A particle in a polyiamond of 44 triangles

·· ·· ·· ▲A ▼B ▲C ·· ·· ·· ··
·· ▼D ▲E ▼F ▲G ▼H ▲I ·· ·· ··
·· ▲J ▼K ▲L ▼M ▲N ▼O ▲P ·· ··
▲Q ▼R ▲S ▼T ▲U ▼V ▲W ▼X ▲Y ··
▼Z ▲a ▼b ▲c ▼d ▲e ▼f ▲g ▼h ▲i
▲j ▼k ▲l ▼m ▲n ▼o ▲p ▼q ▲r ··

These equilateral triangles of side 1 are joined along their common edges. Bound the lowest eigenvalue λ₁ of the continuum −∇² with hard walls. Then enclose the next levels.

Bounds are rounded outwards (lower ones down, upper ones up), and the tabulated levels μ are rounded down. Gaps and ratios come from the printed bounds.

The area is 11√3, so Faber–Krahn gives λ₁ ≥ 0.9535. Along the three lattice directions, chord lengths ℓ are at most (6, 5, 5) in T and V; (6, 6, 4) in M; (5, 5, 5) in U and d. Each chord costs at least π²/ℓ², |∇ψ|² is 2/3 of the three squared derivatives' sum, and no triangle, listed or not, has a smaller Σ1/ℓ² than the first, so λ₁ ≥ (2π²/3)(1/36 + 1/25 + 1/25) ≥ 0.7091.

Crouzeix–Raviart functions are linear on each triangle and match only at edge midpoints. Their lowest level μ obeys μu = 16u − 4s, where s sums u over the other edges of an edge's two triangles. By Collatz–Wielandt, the largest s/u for any positive u on the 56 inner edges bounds μ from below:

edge | u | s | s/u ≤
AB | 9 | 24 + 8 = 32 | 3.556
AF | 24 | 9 + 36 + 45 = 90 | 3.750
BC | 8 | 9 + 21 = 30 | 3.750
CH | 21 | 8 + 43 + 27 = 78 | 3.715
DE | 22 | 36 + 44 = 80 | 3.637
EF | 36 | 24 + 22 + 44 + 45 = 135 | 3.750
EK | 44 | 22 + 36 + 39 + 67 = 164 | 3.728
FG | 45 | 24 + 36 + 43 + 66 = 169 | 3.756
GH | 43 | 21 + 45 + 66 + 27 = 159 | 3.698
GM | 66 | 45 + 43 + 80 + 79 = 247 | 3.743
HI | 27 | 21 + 43 + 34 = 98 | 3.630
IO | 34 | 27 + 63 + 35 = 125 | 3.677
JK | 39 | 44 + 34 + 67 = 145 | 3.718
JR | 34 | 39 + 29 + 58 = 126 | 3.706
KL | 67 | 44 + 39 + 80 + 87 = 250 | 3.732
LM | 80 | 66 + 67 + 87 + 79 = 299 | 3.738
LT | 87 | 67 + 80 + 83 + 96 = 326 | 3.748
MN | 79 | 66 + 80 + 63 + 86 = 295 | 3.735
NO | 63 | 34 + 79 + 86 + 35 = 234 | 3.715
NV | 86 | 79 + 63 + 96 + 84 = 322 | 3.745
OP | 35 | 34 + 63 + 34 = 131 | 3.743
PX | 34 | 35 + 60 + 31 = 126 | 3.706
QR | 29 | 34 + 15 + 58 = 107 | 3.690
QZ | 15 | 29 + 26 = 55 | 3.667
RS | 58 | 34 + 29 + 83 + 70 = 216 | 3.725
ST | 83 | 87 + 58 + 70 + 96 = 311 | 3.747
Sb | 70 | 58 + 83 + 52 + 69 = 262 | 3.743
TU | 96 | 87 + 83 + 96 + 94 = 360 | 3.750
UV | 96 | 86 + 96 + 94 + 84 = 360 | 3.750
Ud | 94 | 96 + 96 + 80 + 81 = 353 | 3.756
VW | 84 | 86 + 96 + 60 + 73 = 315 | 3.750
WX | 60 | 34 + 84 + 73 + 31 = 222 | 3.700
Wf | 73 | 84 + 60 + 72 + 58 = 274 | 3.754
XY | 31 | 34 + 60 + 22 = 116 | 3.742
Yh | 22 | 31 + 35 + 16 = 82 | 3.728
Za | 26 | 15 + 52 + 30 = 97 | 3.731
ab | 52 | 70 + 26 + 30 + 69 = 195 | 3.750
ak | 30 | 26 + 52 + 14 + 20 = 112 | 3.734
bc | 69 | 70 + 52 + 80 + 56 = 258 | 3.740
cd | 80 | 94 + 69 + 56 + 81 = 300 | 3.750
cm | 56 | 69 + 80 + 29 + 32 = 210 | 3.750
de | 81 | 94 + 80 + 72 + 58 = 304 | 3.754
ef | 72 | 73 + 81 + 58 + 58 = 270 | 3.750
eo | 58 | 81 + 72 + 32 + 30 = 215 | 3.707
fg | 58 | 73 + 72 + 35 + 35 = 215 | 3.707
gh | 35 | 22 + 58 + 35 + 16 = 131 | 3.743
gq | 35 | 58 + 35 + 22 + 16 = 131 | 3.743
hi | 16 | 22 + 35 = 57 | 3.563
jk | 14 | 30 + 20 = 50 | 3.572
kl | 20 | 30 + 14 + 29 = 73 | 3.650
lm | 29 | 56 + 20 + 32 = 108 | 3.725
mn | 32 | 56 + 29 + 32 = 117 | 3.657
no | 32 | 58 + 32 + 30 = 120 | 3.750
op | 30 | 58 + 32 + 22 = 112 | 3.734
pq | 22 | 35 + 30 + 16 = 81 | 3.682
qr | 16 | 35 + 22 = 57 | 3.563

So μ ≥ 16 − 4×169/45 = 44/45, from FG. Liu's bound 1/λ₁ ≤ 1/μ + (0.1893h)² allows for what such functions miss on triangles of side h. With h = 1 it gives λ₁ ≥ 0.9446. From above, take a continuous piecewise linear ψ with these values on the lattice with h = 1/2, where dots lie on the wall:

                 ·   ·   ·
               ·   2   2   ·
     ·   ·   ·   4   5   3   ·
       ·   2   6   8   8   5   ·
         ·   7  11  12  10   6   ·
       ·   7  12  15  15  12   7   ·
     ·   6  12  17  18  17  12   6   ·
   ·   5  11  16  19  19  16  11   5   ·
 ·   3   9  14  17  19  17  14   9   4   ·
   ·   5  10  14  16  16  14  10   5   2   ·
     ·   5   9  11  12  11   9   5   ·   ·   ·
   ·   2   4   5   6   6   5   4   2   ·
 ·   ·   ·   ·   ·   ·   ·   ·   ·   ·   ·

With Σψ² = 7761 and Σψψ′ = 21670 over neighbouring pairs, λ₁ ≤ 32(23283 − 21670)/(23283 + 21670) ≤ 1.149. On finer meshes, the same two methods give:

h | edges | μ | lower | upper | gap/upper | time
1/2 | 244 | 1.087 | 1.076 | 1.138 | 5.4% | 20 ms
1/4 | 1016 | 1.099 | 1.096 | 1.116 | 1.8% | 30 ms
1/8 | 4144 | 1.1036 | 1.1029 | 1.1091 | 0.56% | 0.1 s
1/16 | 16736 | 1.1051 | 1.1049 | 1.1071 | 0.20% | 2.4 s (also bounding λ₂ to λ₉)

The finest mesh also proves λ₂ ≥ ρ = 2.53. For a normalized trial state u of energy Λ < ρ and a field σ with div σ = −Λu, let η² = ∫|σ − ∇u|². Lehmann–Goerisch gives 1/λ₁ ≤ 1/Λ + ρη²/(Λ²(ρ − Λ)).

degree | triangles | η² | lower | upper Λ | gap/upper | time
2 | 176 | 0.00315 | 1.1027 | 1.1083 | 0.51% | 20 ms
4 | 176 | 0.00070 | 1.1051 | 1.10644 | 0.12% | 40 ms
2 | 256, graded | 0.00050 | 1.10555 | 1.10644 | 0.080% | 30 ms
4 | 336, graded | 3.44×10⁻⁶ | 1.1059848 | 1.1059910 | 0.00056% | 70 ms

With λ₆ ≥ 5.37 and five trial states of degree 4, the matrix form of the same bound gives:

level | Liu, h = 1/16 | lower | upper | upper over λ₁'s
2 | 2.538 | 2.54199 | 2.54204 | 2.30
3 | 2.819 | 2.82385 | 2.82391 | 2.55
4 | 4.562 | 4.56911 | 4.56922 | 4.13
5 | 4.996 | 5.00774 | 5.00864 | 4.53